Four particles with a power-law potential in two dimensions: the lowest level of each permutation symmetry

Four particles of equal mass move in the two-dimensional continuum at zero total momentum, with H = Σpᵢ²/2m + Σv(rᵢⱼ) over 6 pairs and v(r) = r^(5/2). Units are ħ = m = 1. Functions of their positions are sorted by Young diagrams, from the symmetric [4] to the antisymmetric [1,1,1,1]. Bound the bottom E of the spectrum for each diagram. Which orderings follow?

Bounds and ranges are rounded outwards (lower ends down, upper ends up). Gaps come from the printed numbers.

Pairs. At zero total momentum H is the sum over pairs of ap² + v with a = 2/4 (Hall–Post), so an even pair is above that operator's lowest even level, and an odd pair above its lowest odd one. These are at least 1.428 and 3.010. On average, even pairs outnumber odd ones by the diagram's content, Σ(column − row).
Stars. H is also half the sum, over each choice of a central particle, of the others moving independently around it in ap² + v with a = 1/3 (Lévy-Leblond). They must fill its levels as if each column of the diagram were one kind of fermion. Let Fₙ be the sum of the lowest n states; labels such as 1p count the levels within a partial wave. A column of length n then contributes [(4 − n)Fₙ + nFₙ₋₁]/2. The lowest states are at or above 1.140 (1s) and 2.403 (1p ×2).
diagram | content | even, odd pairs | pairs: E ≥
[4] | 6 | 6, 0 | 8.56
[3,1] | 2 | 4, 2 | 11.73
[2,2] | 0 | 3, 3 | 13.31
[2,1,1] | −2 | 2, 4 | 14.89
[1,1,1,1] | −6 | 0, 6 | 18.06
Stars beat pairs for none of these; for [1,1,1,1] they give 2 F₃ ≥ 11.89.

Upper bounds come from one determinant for each column, a product that has exactly that symmetry because the columns fill nested sets of oscillator orbitals, the lowest being exp(−r²/2s), filled in the order x, y, xx, xy, …. With Q quanta, their internal kinetic energy is (Q + 3)/2s, and their potential energy is a sum of Talmi integrals Iₖ, the means of v in the densities r²ᵏ exp(−r²/2s). As v is convex in r², any tangent α + λr² lies below it, and that solvable problem bounds E from the same side (envelope theory). The gap to the best lower bound is relative to the trial state's kinetic energy.
diagram | Q | ⟨V⟩ | s | E ≤ | envelope: E ≥ | gap
[4] | 0 | 6I₀ | 0.315 | 8.58 | 8.11 | 0.42%
[3,1] | 1 | 4I₀ + 2I₁ | 0.306 | 11.75 | 11.17 | 0.31%
[2,2] | 2 | (11/4)I₀ + (5/2)I₁ + (3/4)I₂ | 0.3 | 14.99 | 14.31 | 8.2%
[2,1,1] | 2 | 2I₀ + 4I₁ | 0.302 | 14.92 | 14.31 | 0.36%
[1,1,1,1] | 4 | (25/4)I₁ − (5/2)I₂ + (9/4)I₃ | 0.292 | 21.58 | 20.80 | 6.5%

What follows. The bounds order 9 of the 10 pairs of diagrams, through chains of these steps: [4] is below [3,1]; [3,1] is below [2,2] and [2,1,1]; [2,2] and [2,1,1] are below [1,1,1,1]. The step from [4] to [3,1] costs between 3.150 and 3.190.